Moment hierarchy for the spin-1 Heisenberg model on a modulated honeycomb lattice, J = (0.4, 0.5, 1)

Spins 1 sit on an infinite honeycomb lattice with a periodic pattern of couplings. Its 2D cell has four sites (A1 to A4), and A2(1,0) is A2 shifted by (1,0) cells. Each cell's six bonds form three symmetry classes:
class 1, J₁ = 0.4: A1–A2, A3–A4 (making dimers)
class 2, J₂ = 0.5: A1–A2(1,0), A3–A4(−1,0) (making dimers)
class 3, J₃ = 1: A1–A4(0,−1), A2–A3 (making dimers)
H = Σ J Sᵢ·Sⱼ counts each bond once, with ħ = 1. Bound the ground-state energy per site, e.

Bounds and proved ranges are rounded outwards (lower ends down, upper ends up), and a tiny safety margin can shift even round values. Gaps and percentages come from the printed numbers.

Let c₁, c₂, c₃ be the means of ⟨S·S⟩ over each class. Then e = 0.2 c₁ + 0.25 c₂ + 0.5 c₃. Squares give a first bound. Their four-spin terms cancel by S×S = iS, and an unbonded pair is given its extreme S·S.
Let S be A1's spin, and L₁ the spin of A2, L₂ the spin of A2(1,0) and L₃ the spin of A4(0,−1). For U = −2.57 S − 0.35 L₁ − 0.44 L₂ − L₃ + iS×(0.35 L₁ + 0.44 L₂ + L₃) and V = 2.57 + S·(0.35 L₁ + 0.44 L₂ + L₃),
  0 ≤ U†·U + V² = 19.8147 + 5.0295 S·L₁ + 6.204 S·L₂ + 12.42 S·L₃ + 0.3675 L₁² + 0.924 L₁·L₂ + 2.1 L₁·L₃ + 0.5808 L₂² + 2.64 L₂·L₃ + 3L₃².
On average S·L₁ = c₁, S·L₂ = c₂, S·L₃ = c₃, L₁² = 2, L₁·L₂ ≤ 1, L₁·L₃ ≤ 1, L₂² = 2, L₂·L₃ ≤ 1 and L₃² = 2, so 5.0295 c₁ + 6.204 c₂ + 12.42 c₃ ≥ −33.3753.
Multiplying by 0.03977 gives e ≥ −1.32734 + R, with the remainder R = −0.00003 c₁ + 0.00327 c₂ + 0.00606 c₃ (rounded away from zero). Since c₁ ≤ 1, c₂ ≥ −2 and c₃ ≥ −2, R ≥ −0.01869. So e ≥ −1.3461.

Any state bounds e from above. These repeat a unit along the given cell vectors, perhaps with commuting or disjoint gates on top, so that interval arithmetic can evaluate them on the infinite lattice.
optimized unit | repeated by | e ≤
four unentangled spins | (1,0) (0,1) | −0.95 + 10⁻⁶
four spins with 6 commuting gates exp(−iθSᶻSᶻ), one a bond, in local axes | (1,0) (0,1) | −1.1612
two 10-site clusters | (4,−1) (1,1) | −1.1692
one 8-site cluster joined by two 3-site gates | (1,1) (1,−1) | −1.2006

The matrix ⟨P†Q⟩ over any list of operators is positive semidefinite in every state. A ground state averaged over symmetries keeps its energy, so entries can be equated under translations and 4 point operations, and many vanish or coincide by spin symmetries and time reversal. Optimizing over the remaining entries, or moments, is a semidefinite program, whose dual certificate is verified in interval arithmetic. The list is centred on A1, with 1 included, and reach is the sum of an operator's sites' distances from the centre, in bonds. For example, with A1, A2, A2(1,0) as sites 0 to 2, the matrix's real part, summed over components, includes
P \ Q | S₀ | S₁ | S₂ | iS₀×S₁ | iS₀×S₂
S₀ | 2 | c₁ | c₂ | −c₁ | −c₂
S₁ | c₁ | 2 | ⟨S₁·S₂⟩ | c₁ | 0
S₂ | c₂ | ⟨S₁·S₂⟩ | 2 | 0 | c₂
iS₀×S₁ | −c₁ | c₁ | 0 | 4 − c₁ − ⟨(S₀·S₁)²⟩ | 2⟨S₁·S₂⟩ − Re⟨(S₀·S₁)(S₀·S₂)⟩
iS₀×S₂ | −c₂ | 0 | c₂ | 2⟨S₁·S₂⟩ − Re⟨(S₀·S₁)(S₀·S₂)⟩ | 4 − c₂ − ⟨(S₀·S₂)²⟩

rung | operators added (how many) | moments | e ≥ | relative gap to −1.2006 | uncertified c₁, c₂, c₃ | seconds
1 | Sᵢ to reach 1 (4) | 6 | −1.9001 | 58% | −2.00, −2.00, −2.00 | <0.1
2 | Sᵢ to reach 5 (46) | 104 | −1.9001 | 58% | −2.00, −2.00, −2.00 | <0.1
3 | Sᵢ·Sⱼ on bonds to reach 5 (21) | 166 | −1.9001 | 58% | −2.00, −2.00, −2.00 | <0.1
4 | Sᵢ×Sⱼ on bonds to reach 7 (36) | 380 | −1.2581 | 4.8% | −0.97, −1.06, −1.60 | 0.2
5 | rank-2 SᵢSⱼ on bonds to reach 5 (21) | 380 | −1.2580 | 4.8% | −0.97, −1.06, −1.60 | 0.2
6 | products of spins two steps apart to reach 2 (27) | 773 | −1.2410 | 3.4% | −0.95, −1.06, −1.57 | 0.5
7 | three-spin products to reach 3 (36) | 1307 | −1.2359 | 2.9% | −0.94, −1.04, −1.58 | 2
8 | Sᵢ to reach 8 (109); Sᵢ×Sⱼ on bonds to reach 11 (81); products of spins two steps apart to reach 6 (162); three-spin products to reach 5 (48) | 4393 | −1.2301 | 2.5% | −0.93, −1.03, −1.57 | 36
Rank 2 is the symmetric traceless part of the tensor product, and pairs two steps apart get all three products. Three-spin products live on connected triples, as Sᵢ(Sⱼ·Sₖ) and Sᵢ·(Sⱼ×Sₖ). The levels of a two-arm star require c₁ + c₂ ≥ −3, but rungs 1, 2 and 3 have −4.00, −4.00 and −4.00. Rung 4 has −2.03.

Starting from rung 7's −1.2359, each group of operators is either dropped or extended by one shell, and the extensions' gains were used to choose rung 8:
operators | e ≥ if dropped | next reach (how many) | moments | e ≥ if extended
Sᵢ | −1.2641 | 6 (64) | 1539 | −1.2347
Sᵢ·Sⱼ on bonds | −1.2415 | 7 (36) | 1418 | −1.2358
Sᵢ×Sⱼ on bonds | −1.2658 | 9 (57) | 1581 | −1.2345
rank-2 SᵢSⱼ on bonds | −1.2359 | 7 (36) | 1418 | −1.2359
products of spins two steps apart | −1.2413 | 4 (81) | 1835 | −1.2342
three-spin products | −1.2410 | 5 (48) | 1601 | −1.2355
Dropping Sᵢ×Sⱼ on bonds costs most, 0.0299 or 85% of that rung's gap. Of the extensions that were run, that of products of spins two steps apart gains most, 0.0017 or 4.8% of that rung's gap.

Rung 8 raises the −1.3461 worked out above to −1.2301, with a separate certificate that isn't printed. So −1.2301 ≤ e ≤ −1.2006, which is 0.2506 to 0.2801 below the unentangled state's −0.95. Quantum Monte Carlo on 960 sites at temperature 1/20 gives an uncertified −1.2115 ± 0.0003, 63% of the way from the lower bound to the upper. Minimizing and maximizing a mean under rung 7 and e ≤ −1.2006 bounds it too.
symmetry-averaged mean | rung 8, uncertified | best trial state | proved range
c₁ | −0.929 | −0.918 | −1.283 to −0.488
c₂ | −1.033 | −1.009 | −1.365 to −0.623
c₃ | −1.572 | −1.529 | −1.794 to −1.308
S·S on A1–A3 (2 steps) | 0.733 | not run | 0.393 to 0.931
S·S on A1–A1(1,0) (2 steps) | 0.670 | not run | 0.226 to 0.914
S·S on A1–A4 (3 steps) | −0.684 | not run | −1.108 to −0.115
S·S on A1–A4(1,−1) (3 steps) | −0.671 | not run | not run
S·S on A1–A1(0,1) (4 steps) | 0.640 | not run | not run

At other values of J₁, rung 7 and a state with commuting gates, its repeating unit and angles chosen afresh for each row, give these bounds, beside the rung's uncertified means:
J₁ | e ≥ | e ≤ | relative gap | c₁ | c₂ | c₃ | S·S on A1–A3
−0.2 | −1.1504 | −1.0667 | 7.8% | 0.54 | −1.02 | −1.68 | −0.56
0 | −1.1159 | −0.9947 | 12% | 0.00 | −0.98 | −1.74 | 0.00
0.2 | −1.1550 | −1.0711 | 7.8% | −0.65 | −1.02 | −1.67 | 0.57
0.6 | −1.3392 | −1.2633 | 6.0% | −1.12 | −1.03 | −1.49 | 0.81
0.8 | −1.4578 | −1.3758 | 6.0% | −1.25 | −1.00 | −1.42 | 0.84
1.2 | −1.7266 | −1.6252 | 6.2% | −1.43 | −0.92 | −1.28 | 0.84